A moment bootstrap for the spinless t–V model on a chain with four-rings and five sites per cell at n = 2/5

Spinless fermions move on an infinite one-dimensional lattice with sites A, B, C, D and E in each cell. Each cell's bonds, with the far end's cell offset in brackets, are of three types:
  α: A–C, B–C
  β: A–E, B–E
  γ: C–D, C–D(1)
Coordination numbers are 2 for A, B, D and E, and 4 for C.

  H = Σ_bonds [−t T_ij + V n_i n_j],

with T_ij = c†_i c_j + h.c. and n_i = c†_i c_i. Here t = 1 and V = 0.5. There are n = 2/5 fermions per site, or 2 per cell, and e is the ground-state energy per site. Which families of operators raise the lower bound on e most?

Bounds on e are rounded outwards (lower ones down, upper ones up). Gaps and percentages come from the rounded bounds.

For any operators O_a, the matrix ⟨O_a† O_b⟩ is positive semidefinite. The expectation values (moments) of a ground state averaged over the symmetries of H obey this. So the least energy of all symmetric moments that do, and that have the given density, is a lower bound, which a sum of squares certifies. Sites are named by position, so B1 is site B of cell 1. The equations of motion
  [c(A0), H] = −[c(C0) + c(E0)] + 0.5 [n(C0) + n(E0)] c(A0),
  [c(C0), H] = −[c(A0) + c(B0) + c(D0) + c(D1)] + 0.5 [n(A0) + n(B0) + n(D0) + n(D1)] c(C0),
  [c(D1), H] = −[c(C0) + c(C1)] + 0.5 [n(C0) + n(C1)] c(D1)
suggest which O to try.

Positive density matrices on single bonds, kept throughout, give e ≥ −1.02239. At that optimum the amplitudes g = ⟨c†_i c_j⟩ around site C have Σg² = 4 × 0.4773² ≈ 0.911, above Pauli's limit ⟨n⟩(1 − ⟨n⟩) = 0.649 × 0.351 ≈ 0.228. Operators are taken from windows: those of radius 0 to 7, counted in bonds, around the sites C0 D0 hold 2, 6, 11, 16, 21, 26, 31 and 36 sites. Taking as O every c_i and c†_i in the largest window gives −0.61168. With windows of radius 0, 1, 2, 3, 5 and 7 this bound is −1.02239, −0.78070, −0.62000, −0.61536, −0.61261 and −0.61168.

Upper bounds come from trial states. Uncorrelated sites, filled at random, have energy 0.096. A Hartree–Fock state with about equal densities on equivalent sites gives e ≤ −0.55395. Matrix-product states of bond dimension 16, 40 and 100 give e ≤ −0.55525, −0.55558 and −0.55559. A gap is the distance from a lower bound to −0.55559, relative to the energy 0.096 + 0.55559 = 0.65159 gained over the uncorrelated sites.

Each round now tries every remaining family and keeps the best. One-site operators fill the window of radius 5, and the others that of radius 4, which has 23 bonds. Here a pair i, j is a bond; a triple i, j, k is any three connected sites; l is two bonds from i; ñ_i = n_i − ½. Adjoints are included. The 6-site ρ is the density matrix of the sites A0 B0 C0 D0 E0 D1. A ground state also has ⟨[H, O]⟩ = 0, which is tried for number-conserving O of low degree whose equation needs no new moments. Trials above a size limit were skipped. Each entry is the rise of the rounded lower bound, in percent of the distance 0.05609 from −0.61168 to the upper bound, and 0 stands for anything under 0.05.
family | new moments at first | round 1 | round 2 | round 3
{n_i, c†_i c_j} | 214 | 40.6 | 2.9 | 0
c_i c_j | 47 | 0 | 0 | 0
ñ_i c_j | 345 | 87.1 | kept | kept
ñ_i ñ_j | 46 | 0 | 0 | 0
c†_i c_j c_k | 1144 | 0 | not tried | not tried
ñ_i ñ_j c_k | 1274 | 82.8 | not tried | not tried
c_i c_j c_k | 141 | 0 | 0.1 | 0
c†_i c_l | 148 | 0 | 0 | 0
c_i c_l | 76 | 0 | 0 | 0
6-site ρ | 156 | 78.4 | 6.6 | kept
⟨[H, O]⟩ = 0 | 0 | no equations | 0.5 | 0.3
Once ñ_i c_j is in, the gain from ⟨[H, O]⟩ = 0 grows from 0% to 0.5%. Most of what 6-site ρ offered in round 1 is also supplied by ñ_i c_j. Most of what {n_i, c†_i c_j} offered in round 1 is also supplied by ñ_i c_j.

In the ladder each row adds to those above it. The last columns are some uncertified means at one optimum. Sums and limits use their unrounded values.
added | moments | largest matrix | seconds for this solve alone | lower bound | gap | T_ij on α | n_i n_j on α | T_ij on β | T_ij on γ | n_i n_j on γ | Σg² | Pauli's limit
bonds only | 10 | 2 | <0.1 | −1.02239 | 72% | 0.955 | 0.000 | 0.647 | 0.955 | 0.000 | 0.911 | 0.228
c_i | 83 | 36 | <0.1 | −0.61168 | 8.6% | 0.338 | 0.000 | 0.617 | 0.575 | 0.000 | 0.222 | 0.250
ñ_i c_j | 428 | 82 | 0.3 | −0.56285 | 1.1% | 0.326 | 0.074 | 0.619 | 0.563 | 0.096 | 0.211 | 0.247
6-site ρ | 551 | 82 | 0.4 | −0.55913 | 0.54% | 0.319 | 0.084 | 0.623 | 0.571 | 0.111 | 0.214 | 0.248
⟨[H, O]⟩ = 0 | 551 | 82 | 0.7 | −0.55898 | 0.52% | 0.315 | 0.084 | 0.626 | 0.572 | 0.113 | 0.213 | 0.248

From the bound −0.55898 after round 3, leaving out c_i costs 0.02352; ñ_i c_j costs 0.00855; 6-site ρ costs 0.00358; ⟨[H, O]⟩ = 0 costs 0.00015.

The gap 0.00339 of the best bound splits among the terms of H by the difference of their uncertified means:
term | coefficient per site | mean in the bound | in the best trial state | part of the gap
T_ij on α bonds | −0.4 | 0.3154 | 0.3187 | −0.0013
n_i n_j on α bonds | 0.2 | 0.0835 | 0.0762 | −0.0015
T_ij on β bonds | −0.4 | 0.6259 | 0.6237 | 0.0009
n_i n_j on β bonds | 0.2 | 0.0351 | 0.0279 | −0.0014
T_ij on γ bonds | −0.4 | 0.5718 | 0.5737 | −0.0008
n_i n_j on γ bonds | 0.2 | 0.1127 | 0.1501 | 0.0075

Result: −0.55898 ≤ e ≤ −0.55559, a gap of 0.52%.